Building the Kantorovich potential of three electrons on 9 sites of a triangular lattice

A finite lattice model has three electrons, at most one per site. Along two unit vectors at 60°, the sites are A (2,0), B (1,1), C (3,1), D (4,1), E (1,2), F (2,2), G (4,2), H (0,3), J (1,3):

   A
  B   C D
   E F   G
  H J

The Coulomb pair energy 60/r is rounded to w = 60, 35, 30, 23, 20, 17, 17 at squared distances r² = 1, 3, 4, 7, 9, 12, 13. The mean occupations are ρ = A 0.75, B 0.3, C 0.3, D 0.1, E 0.3, F 0.85, G 0.1, H 0.1, J 0.2. A plan is a mixture of configurations (lists of occupied sites) with these means, and V is the least mean repulsion of any plan. No quantum state with these occupations has less.

The pair energies are
   B  C  D  E  F  G  H  J
A 60 35 23 35 30 17 23 23
B    30 20 60 35 17 35 30
C       60 35 60 35 23 30
D          23 35 60 17 23
E             60 20 60 60
F                30 35 60
G                   17 23
H                      60

Given any potential u on the sites, call a configuration's repulsion minus its sum of u its net energy. If c is the lowest of the 84 net energies, averaging gives V ≥ c + Σ u_i ρ_i. Start from the Hartree potential Σ_{j≠i} w_ij ρ_j, rounded: u = A 75, B 115, C 115, D 90, E 128, F 91, G 72, H 98, J 115. The lowest is BCJ, with c = 90 − 115 − 115 − 115 = −255, so V ≥ −255 + 290 = 35.

If every lowest configuration has at most k electrons in a set S, but ρ(S) > k, raising u on S by δ gains δ(ρ(S) − k), until a fuller configuration ties. Each step scans many sets for an S with a large gain. It lists the configurations that are lowest, then one that ties with them soonest and its present net energy.
1. S = AF has ρ = 1.6 but gets none from BCJ. ACJ has 1 there, at 88 − 75 − 115 − 115 = −217, so δ = 38. Now u = (113, 115, 115, 90, 128, 129, 72, 98, 115), c = −255, V ≥ 95.8.
2. S = BEFG has ρ = 1.55 but gets at most 1 from ACJ, BCJ. AEF has 2 there, at 125 − 113 − 128 − 129 = −245, so δ = 10. Now u = (113, 125, 115, 90, 138, 139, 82, 98, 115), c = −265, V ≥ 101.3.
3. S = ACDFGJ has ρ = 2.3 but gets 2 from AEF, BCJ. AFG has 3 there, at 77 − 113 − 139 − 82 = −257, so δ = 8. Now u = (121, 125, 123, 98, 138, 147, 90, 98, 123), c = −281, V ≥ 103.7.
4. S = ABCF has ρ = 2.2 but gets 2 from AEF, AFG, BCJ. BCF has 3 there, at 125 − 125 − 123 − 147 = −270, so δ = 11. Now u = (132, 136, 134, 98, 138, 158, 90, 98, 123), c = −303, V ≥ 105.9.
5. S = ACDFHJ has ρ = 2.3 but gets 2 from AEF, AFG, BCF, BCJ. ACJ has 3 there, at 88 − 132 − 134 − 123 = −301, so δ = 2. Now u = (134, 136, 136, 100, 138, 160, 90, 100, 125), c = −307, V ≥ 106.5.
6. S = ABDFHJ has ρ = 2.3 but gets 2 from ACJ, AEF, AFG, BCF, BCJ. ADF has 3 there, at 88 − 134 − 100 − 160 = −306, so δ = 1. Now u = (135, 137, 136, 101, 138, 161, 90, 101, 126), c = −309, V ≥ 106.8.
7. S = AB has ρ = 1.05 but gets 1 from ACJ, ADF, AEF, AFG, AFH, AFJ, BCF, BCJ, BDF. ABF has 2 there, at 125 − 135 − 137 − 161 = −308, so δ = 1. Now u = (136, 138, 136, 101, 138, 161, 90, 101, 126), c = −310, V ≥ 106.85.

The lowest configurations can now be mixed into ρ, and such a plan attains the bound:
probability | configuration | repulsion | sum of u
0.3 | AEF | 35 + 30 + 60 = 125 | 435
0.15 | ACJ | 35 + 23 + 30 = 88 | 398
0.15 | BCF | 30 + 35 + 60 = 125 | 435
0.1 | AFG | 30 + 17 + 30 = 77 | 387
0.1 | AFH | 30 + 23 + 35 = 88 | 398
0.1 | BDF | 20 + 35 + 35 = 90 | 400
0.05 | ABF | 60 + 30 + 35 = 125 | 435
0.05 | AFJ | 30 + 23 + 60 = 113 | 423
Hence V = 0.3·125 + 0.15·88 + 0.15·125 + 0.1·77 + 0.1·88 + 0.1·90 + 0.05·125 + 0.05·113 = 106.85, which is 38.23 below the mean field, Σ_{i<j} w_ij ρ_i ρ_j ≈ 145.08. Relative to that 38.23, the gap was 188% initially, 15% after step 2, 2.5% after step 4 and 0.13% after step 6.